Bounds on the magnetization curve of the mixed-spin (1/2, 3/2) Heisenberg antiferromagnet on the triangle-decorated tungsten carbide net, J = (1, 1)

Spins 1/2 (A sites) and 3/2 (B sites) sit on the infinite tungsten carbide net with an extra site joined to both ends of every bond. Its 3D cell has eight sites (A1, A2, B1 to B6), and A2(−1,0,0) is A2 shifted by (−1,0,0) cells. Each cell's 18 bonds form two symmetry classes:
class 1, J₁ = 1: A1–A2, A1–A2(−1,0,0), A1–A2(0,1,0), A1–A2(0,0,1), A1–A2(−1,0,1), A1–A2(0,1,1) (original bonds, making a connected net)
class 2, J₂ = 1: A1–B1, A1–B2, A1–B3, A1–B4, A1–B5(0,1,1), A1–B6(−1,0,0), A2–B1, A2–B2(0,0,−1), A2–B3(1,0,−1), A2–B4(0,−1,0), A2–B5, A2–B6 (making a connected net)
H = Σ J Sᵢ·Sⱼ − h Σ Sᶻᵢ counts each bond once, with ħ = 1. Bound the ground-state energy per site e at every h ≥ 0, and the field h* at which all spins become polarized.

Decimal bounds and ranges are rounded outwards (lower ends down, upper ends up). Gaps and the trial energy's size come from the rounded bounds.

Let c₁, c₂ be the mean of ⟨S·S⟩ over each class, and m that of ⟨Sᶻ⟩, which by site letter is m = (1/4)m(A) + (3/4)m(B). Then e = (3/4)c₁ + (3/2)c₂ − hm. A piece with total spin T has Tᶻ ≤ T, so any rising line under its levels, plotted against T, is an operator inequality in Tᶻ. Averaged over the piece's symmetry copies, it holds for these means in any state. S₁, S₂, … are a piece's spins as listed, and a sum of spins shares its letter with its quantum number.

The bond A1–A2 has levels −3/4, 1/4 at T = 0, 1, so c₁ ≥ max[−3/4, 2m(A) − 3/4].
The bond A1–B1 has levels −5/4, 3/4 at T = 1, 2, so c₂ ≥ max[−5/4, 2m(A) + 2m(B) − 13/4].
(a) On the triangle {A1, A2, B1}, T = S₁+S₂+S₃ gives S₁·S₂ + S₁·S₃ + S₂·S₃ = (1/2)T(T+1) − 21/8. Its lowest level for each T is −9/4, −3/4, 7/4 at T = 1/2, 3/2, 5/2, and Tᶻ averages to 2m(A) + m(B). So
  c₁ + 2c₂ ≥ max[−9/4, 3m(A) + (3/2)m(B) − 3, 5m(A) + (5/2)m(B) − 9/2].
(b) On the bow tie {A1, A2, B1, A2(0,0,1), B2}, K = S₂+S₃, L = S₄+S₅, M = K+L and T = S₁+M give 4S₁·M + S₄·S₅ + S₂·S₃ = 2T(T+1) − 2M(M+1) + (1/2)L(L+1) + (1/2)K(K+1) − 6. Its lowest level for each T is −13/2, −17/2, −17/2, −17/2, 19/2 at T = 1/2, 3/2, 5/2, 7/2, 9/2, and Tᶻ averages to 3m(A) + 2m(B). So
  8c₁ + 10c₂ ≥ max[−17/2, 54m(A) + 36m(B) − 143/2].
(c) On the six-arm star {A1, B1, B2, B3, B4, B6(−1,0,0), B5(0,1,1)}, K = S₂+…+S₇ and T = S₁+K give S₁·K = (1/2)T(T+1) − (1/2)K(K+1) − 3/8. Its lowest level for each T is −1, −3/2, −2, −5/2, −3, −7/2, −4, −9/2, −5, 9/2 at T = 1/2, 3/2, 5/2, 7/2, 9/2, 11/2, 13/2, 15/2, 17/2, 19/2, and Tᶻ averages to m(A) + 6m(B). So
  6c₂ ≥ max[−5, (19/2)m(A) + 57m(B) − 343/4].
(d) On the six-arm star {A1, A2, A2(−1,0,0), A2(0,1,0), A2(0,0,1), A2(−1,0,1), A2(0,1,1)}, K = S₂+…+S₇ and T = S₁+K give S₁·K = (1/2)T(T+1) − (1/2)K(K+1) − 3/8. Its lowest level for each T is −1, −3/2, −2, 3/2 at T = 1/2, 3/2, 5/2, 7/2, and Tᶻ averages to 7m(A). So
  6c₁ ≥ max[−2, (49/2)m(A) − 43/4].

Minimizing e under these, with c₁ ≤ 1/4, c₂ ≤ 3/4, |m(A)| ≤ 1/2 and |m(B)| ≤ 3/2, gives a broken line:
h | optimal c₁, c₂ | optimal m(A), m(B) | e ≥
0 to 627/118 | −1/48, −5/6 | −13/44, 129/88 | −81/64 − (361/352)h
627/118 to 627/68 | −1/3, −7/12 | −101/418, 310/209 | −9/8 − (1759/1672)h
627/68 to 95/8 | −1/3, −5/24 | 2/209, 619/418 | −9/16 − (1861/1672)h
95/8 to 15 | −1/3, 65/264 | 2/11, 3/2 | 21/176 − (103/88)h
above 15 | 1/4, 3/4 | 1/2, 3/2 | 21/16 − (5/4)h
As e is concave in h, and its slope is at least −5/4, only the corners need proof, each by a positive combination of the inequalities:
  h = 0: e = (3/16)(4c₁ + 5c₂) + (9/16)c₂ ≥ −51/64 − 15/32 = −81/64
  h = 627/118: e = (57/472)(2c₁ + 4c₂ − 6m(A) − 3m(B)) + (15/118)(4c₁ + 5c₂) + (15/472)(12c₂ − 19m(A) − 114m(B)) ≥ −171/236 − 255/472 − 5145/944 = −6339/944
  h = 627/68: e = (57/272)(2c₁ + 4c₂ − 6m(A) − 3m(B)) + (15/272)(12c₂ − 19m(A) − 114m(B)) + (45/136)c₁ ≥ −171/136 − 5145/544 − 15/136 = −5889/544
  h = 95/8: e = (57/352)(2c₁ + 4c₂ − 10m(A) − 5m(B)) + (25/352)(12c₂ − 19m(A) − 114m(B)) + (75/176)c₁ ≥ −513/352 − 8575/704 − 25/176 = −9701/704
  h = 15: e = (75/8)(−m(B)) + (3/8)(2c₁ + 4c₂ − 10m(A) − 5m(B)) ≥ −225/16 − 27/8 = −279/16

Trial states give upper bounds. In the cone state the spins have azimuth 0° at A1, 0° at A2, 180° at B1, 180° at B2, 180° at B3, 180° at B4, 180° at B5, 180° at B6 in every cell, and one polar angle θ. So e ≤ −(15/16) sin²θ + (21/16) cos²θ − (5/4)h cos θ, which is least at cos θ = (5/18)h, up to 1.
State 1 has A1 and A2 down and the rest up: c₁ = 1/4, c₂ = −3/4 and m = 1, so e ≤ −15/16 − h.
State 2 has A1 down and the rest up: c₁ = −1/4, c₂ = 0 and m = 9/8, so e ≤ −3/16 − (9/8)h.
State 3 has all spins up: c₁ = 1/4, c₂ = 3/4 and m = 5/4, so e ≤ 21/16 − (5/4)h.

The pieces are added one at a time below. Gaps are relative to 0.937, the size of the trial energy at h = 0. The last column is what the inequalities allow once e is at most the trial energy, before that is rounded.
h | e ≥ from bonds | with (a) | with (b) | with (c) | with (d) | e ≤ | gap | m over its saturated value
0 | −2.438 | −1.688 | −1.388 | −1.266 | −1.266 | −0.937 (state 1) | 35% | ≤ 0.86
2.5 | −4.938 | −4.188 | −3.950 | −3.830 | −3.830 | −3.437 (state 1) | 42% | 0.69 to 0.88
5 | −7.438 | −6.688 | −6.521 | −6.394 | −6.394 | −5.937 (state 1) | 49% | 0.74 to 0.92
7.5 | −9.938 | −9.188 | −9.125 | −9.072 | −9.016 | −8.625 (state 2) | 42% | 0.78 to 0.94
10 | −12.438 | −11.813 | −11.813 | −11.813 | −11.693 | −11.437 (state 2) | 27% | 0.81 to 0.96
12.5 | −15.000 | −14.625 | −14.625 | −14.625 | −14.512 | −14.312 (state 3) | 21% | 0.85 to 1.00

Above h = 15 the lower bound equals the polarized state's energy, so h* ≤ 15. The cone is lower than that state up to h = 18/5. Small tilts εu, with u = −1, 1, 0, 0, 0, 0, 0, 0 on A1, A2, B1, B2, B3, B4, B5, B6, do better. As Σ(uᵢ − uⱼ)² is 24 and 12 by class, they change a cell's energy by ε²/2 times hΣSᵢuᵢ² − ΣJSᵢSⱼ(uᵢ − uⱼ)² = h − 15, which is negative for h < 15. So h* = 15 exactly.